Bounds on the spin states of ions of spin 1/2 and 1 joined by a ligand at 95°

The cluster has five orbitals and seven electrons, with model parameters in eV:
- ion A: orbital d₁ at ε = −5; U = 8
- ligand L: orbitals x and y at ε = −6; U = 3, J = 0.6
- ion B: orbitals d₁ and d₂ at ε = −11; U = 8, J = 1
Each atom has Σ εᵢnᵢ + U Σ nᵢ↑nᵢ↓, plus Kanamori's (U − 5J/2)nᵢnⱼ − 2J Sᵢ·Sⱼ + J(c†ᵢ↑c†ᵢ↓cⱼ↓cⱼ↑ + h.c.) for each pair of its orbitals. The hopping −t Σσ (c†ᵢσ cⱼσ + h.c.) has t = 0.44 for A(d₁)–L(x); t = −0.44 for B(d₁)–L(x); t = 0.41 for A(d₁)–L(y) and B(d₁)–L(y); t = 0.1 for A(d₁)–B(d₁).

E(S) is this finite model's lowest energy with total spin S, measured from −34 eV, the rounded minimum without hopping. Which spin is lowest, and how much of the Hilbert space does a proof need?

Bounds are rounded outwards (lower ones down, upper ones up, after a tiny safety margin that can shift even round values). Differences and percentages come from the printed numbers.

Write n(s) for an atom with n electrons and spin s. The atomic multiplets used below are
- A: 0(0) at 0; 1(1/2) at −5; 2(0) at −2
- L: 2(1) at −10.8; 2(0) at −9.6 and −8.4; 3(1/2) at −12; 4(0) at −12
- B: 1(1/2) at −11; 2(1) at −17; 2(0) at −15; 3(1/2) at −14

Sort the states of spin S into classes by the multiplet on each atom. If a state's parts have lengths xₖ, then ⟨H⟩ ≥ Σ fₖxₖ² − 2Σ τₖₗxₖxₗ, where fₖ is class k's atomic energy and τₖₗ, for l < k, is the norm of the hopping between two classes. So this comparison matrix's lowest eigenvalue bounds E(S) from below. H also conserves the parity of the electron count in each of {A(d₁), L(x), L(y), B(d₁)} and B(d₂), so each parity sector can have its own matrix, and E(S) is at least the least of their bounds. Numerically a lowest state lies in (even, odd) for S = 1/2 and 3/2. There the matrix has 10 classes for S = 1/2 and four classes for S = 3/2.

class | A L B | f | τ to earlier rows, S = 1/2 | τ to earlier rows, S = 3/2 | x² at the bound, S = 1/2 | true weight
1 | 1(1/2) 4(0) 2(1) | 0 | – | – | 0.905 | 0.931
2 | 1(1/2) 4(0) 2(0) | 2 | – | no such state | 0.004 | <10⁻⁵
3 | 1(1/2) 3(1/2) 3(1/2) | 3 | 0.601 to 1, 0.601 to 2 | 0.601 to 1 | 0.047 | 0.034
4 | 2(0) 3(1/2) 2(1) | 3 | 0.601 to 1, 0.100 to 3 | 0.601 to 1, 0.100 to 3 | 0.040 | 0.034
5 | 2(0) 3(1/2) 2(0) | 5 | 0.601 to 2, 0.100 to 3 | no such state | 0.0004 | 0.00002
6 | 2(0) 2(1) 3(1/2) | 7.2 | 0.601 to 3, 0.301 to 4, 0.521 to 5 | 0.601 to 3, 0.601 to 4 | 0.0007 | 0.0002
7 | 0(0) 4(0) 3(1/2) | 8 | 0.122 to 1, 0.0707 to 2, 0.851 to 3 | no such state | 0.001 | 0.0003
8 | 2(0) 2(0) 3(1/2) | 8.4 | 0.601 to 3, 0.521 to 4, 0.301 to 5 | no such state | 0.0008 | 0.0005
9 | 2(0) 4(0) 1(1/2) | 9 | 0.122 to 1, 0.0707 to 2, 0.737 to 4, 0.425 to 5 | no such state | 0.0009 | 0.0002
10 | 2(0) 2(0) 3(1/2) | 9.6 | 0.601 to 3, 0.521 to 4, 0.301 to 5 | no such state | 0.0006 | <10⁻⁵

With their entries unrounded, the matrices' lowest eigenvalues are at least −0.2720 and −0.2380. Next, keep all states below a cut in f. Alone they give an upper bound. Keeping their coupling to the rest, whose own block is replaced by floors from its comparison matrix, gives a lower bound. For S = 1/2 the cuts keep 1, 3, 18 and 32 of 40 states. The last row is a verified diagonalization, and the others took 0.1 s in all.

method | E(1/2) | E(3/2)
classes by charge alone | ≥ −0.3874 | ≥ −0.2391
classes by multiplet | ≥ −0.2822 | ≥ −0.2391
classes by multiplet and parity | ≥ −0.2720 | ≥ −0.2380
cut at 1 eV | [−0.272, 0.001] | [−0.238, 0.001]
cut at 3 eV | [−0.272, 0.001] | [−0.238, 0.001]
cut at 6 eV | [−0.2348, −0.2247] | [−0.2306, −0.2240]
cut at 10 eV | [−0.2348, −0.2347] | [−0.2306, −0.2305]
all states | [−0.23473, −0.23472] | [−0.23059, −0.23058]

For S = 1/2 the multiplet bound in the sector shown misses the last row's upper end by 0.03728 eV, or 16% of |E(1/2)|, which measures the gain from hopping. Making the true state's couplings between classes all negative changes nothing, so the slack comes from its parts not attaining the norms and floors. The ground state is a doublet, and the quartet is 4.13 to 4.15 meV higher. Given its upper bound, the rows down to the cut at 6 eV already exclude the other spin shown.

With every hopping scaled, the bound by multiplet and parity and a numerical eigenvector give these brackets.

factor | E(1/2) | E(3/2) | width/|E(1/2)|
0.25 | [−0.01561, −0.01525] | [−0.01516, −0.01501] | 2.4%
0.5 | [−0.0640, −0.0605] | [−0.0606, −0.0595] | 5.8%
1.5 | [−0.652, −0.504] | [−0.516, −0.495] | 29%
2 | [−1.208, −0.848] | [−0.873, −0.832] | 42%